Free energy of a lattice gas with plaquette interactions

Each site of the infinite square lattice is empty (0) or occupied (1). Every 2×2 block has Boltzmann weight 1 with one particle, just a pair along x, just a diagonal pair or four particles; 2 with just a pair along y; and is otherwise forbidden. Bound κ = lim Z^(1/N), where Z sums these weights on a rectangle of N sites with free boundaries. The free energy per site is −kT ln κ.

Bounds are rounded outwards (lower ones down, upper ones up), and the gaps between them come from the printed numbers.

Let λₙ and μₙ be the growth factors of Z per row on an open strip and on a cylinder, with rows of n sites along y. Building Z column by column instead uses a matrix S that is symmetric, because the weights are mirror symmetric. Rayleigh's principle for S, with half of a strip as trial vector, gives κ^(n−m) ≥ λₙ/λₘ for odd m < n, and tr Sⁿ gives κⁿ ≤ μₙ for even n (Calkin–Wilf).

Each growth factor is the top eigenvalue of a transfer matrix T. Rows equivalent under spatial symmetry form one class, as do those joined by a slash, which continue alike. Entry (i, j) sums the weights of all rows of class j that can follow one of class i. Rows that are forbidden, or that nothing can follow, are left out.

Strip of 1, on 0, 1: T = [1 1; 1 1], so λ₁ = 2.
Strip of 2, on 00, 01, 11: T = [0 2 2; 1 2 0; 2 0 1] has the characteristic factor x³ − 3x² − 4x + 10, so λ₂ ≈ 3.2924.
Cylinder of 2, joined both ways round, on 00, 01, 11: T = [0 2 4; 1 2 0; 4 0 1] has the characteristic factor x³ − 3x² − 16x + 34, so μ₂ ≈ 4.8533.
Strip of 3, on 000, 001, 010/101, 011, 111: T = [0 0 2 4 4; 0 1 2 2 0; 1 2 2 0 0; 2 2 0 1 0; 4 0 0 0 1] maps (19, 7, 8, 10, 15) to (116, 43, 49, 62, 91), so 91/15 ≤ λ₃ ≤ 62/10. Numerically, λ₃ ≈ 6.1220.
Cylinder of 3, on 000, 001, 011, 111: T = [0 0 6 8; 0 2 2 0; 2 2 1 0; 8 0 0 1] maps (240, 17, 62, 232) to (2228, 158, 576, 2152), so 2152/232 ≤ μ₃ ≤ 158/17. Numerically, μ₃ ≈ 9.2808.
Strip of 4, on 0000, 0001, 0010, 0011, 0101, 0110, 0111, 1001, 1011, 1111: T = [0 0 0 0 2 2 8 0 4 8; 0 0 1 2 2 2 4 0 2 0; 0 1 1 2 2 0 0 1 2 0; 0 2 2 4 0 0 0 0 1 0; 1 2 2 0 2 0 0 1 0 0; 2 4 0 0 0 1 0 2 0 0; 4 4 0 0 0 0 1 0 0 0; 0 0 2 0 2 2 0 0 0 0; 2 2 2 1 0 0 0 0 1 0; 8 0 0 0 0 0 0 0 0 1] maps (23, 8, 4, 4, 5, 8, 11, 3, 7, 17) to (278, 96, 47, 47, 60, 92, 135, 34, 81, 201), so 34/3 ≤ λ₄ ≤ 135/11. Numerically, λ₄ ≈ 11.981.
Cylinder of 4, on 0000, 0001, 0011, 0101, 0111, 1111: T = [0 0 0 2 16 16; 0 1 4 2 4 0; 0 4 4 0 0 0; 1 4 0 2 0 0; 4 4 0 0 1 0; 16 0 0 0 0 1] maps (259, 18, 5, 20, 63, 236) to (4824, 330, 92, 371, 1171, 4380), so 330/18 ≤ μ₄ ≤ 4824/259. Numerically, μ₄ ≈ 18.592.
Cylinder of 6, on 000000, 000001, 000011, 000101, 000111, 001001, 001011, 001111, 010101, 010111, 011011, 011111, 111111: T = [0 0 0 0 0 0 0 0 2 24 12 96 64; 0 0 0 1 4 0 8 16 2 12 4 16 0; 0 0 4 4 16 0 8 16 0 0 2 0 0; 0 1 4 3 4 1 8 0 2 4 0 0 0; 0 4 16 4 16 0 0 0 0 1 0 0 0; 0 0 0 2 0 2 8 0 2 0 4 0 0; 0 4 4 4 0 2 5 0 0 0 0 0 0; 0 16 16 0 0 0 0 0 0 0 0 0 0; 1 6 0 6 0 3 0 0 2 0 0 0 0; 4 12 0 4 1 0 0 0 0 1 0 0 0; 4 8 4 0 0 4 0 0 0 0 1 0 0; 16 16 0 0 0 0 0 0 0 0 0 1 0; 64 0 0 0 0 0 0 0 0 0 0 0 1], so μ₆ ≈ 77.326.

Each eigenvalue lies between a Rayleigh quotient and the largest ratio (Tv)ᵢ/vᵢ of a positive vector (Collatz–Wielandt), and what follows uses those enclosures unrounded, or the exact values. The table skips some odd n, takes the best m, and gives the least gap so far in ln κ over the estimated entropy, Δ ≈ 0.11 per site.
n | m | κ ≥ | κ ≤ | gap/Δ | time
2 | 1 | 1.6462 | 2.2031 | 265% | <0.01 s
3 | 1 | 1.7495 | – | 210% | <0.01 s
4 | 3 | 1.9570 | 2.0765 | 54% | <0.01 s
5 | 3 | 1.9824 | – | 42% | <0.01 s
6 | 5 | 2.0345 | 2.0641 | 13% | <0.01 s
8 | 7 | 2.0548 | 2.0622 | 3.3% | <0.01 s
10 | 9 | 2.0600 | 2.0619 | 0.84% | 0.02 s
12 | 11 | 2.06134 | 2.06181 | 0.21% | 0.05 s
14 | 13 | 2.06167 | 2.06179 | 0.053% | 0.2 s
16 | 15 | 2.061759 | 2.061788 | 0.013% | 1 s

Strips and cylinders with rows along x give 2.049 ≤ κ ≤ 2.064 up to n = 10.

Altogether 0.723559 ≤ ln κ ≤ 0.723574. With all weights raised to the powers 1 ∓ 0.01, μ₁₆ gives κ ≤ 2.049262 and κ ≤ 2.074437. As ln κ is convex in that power, chords to κ ≥ 2.061759 bound its slope, the mean log weight per site: 0.6079 ≤ ⟨ln w⟩ ≤ 0.6131. So the entropy has 0.1104 ≤ ln κ − ⟨ln w⟩ ≤ 0.1157.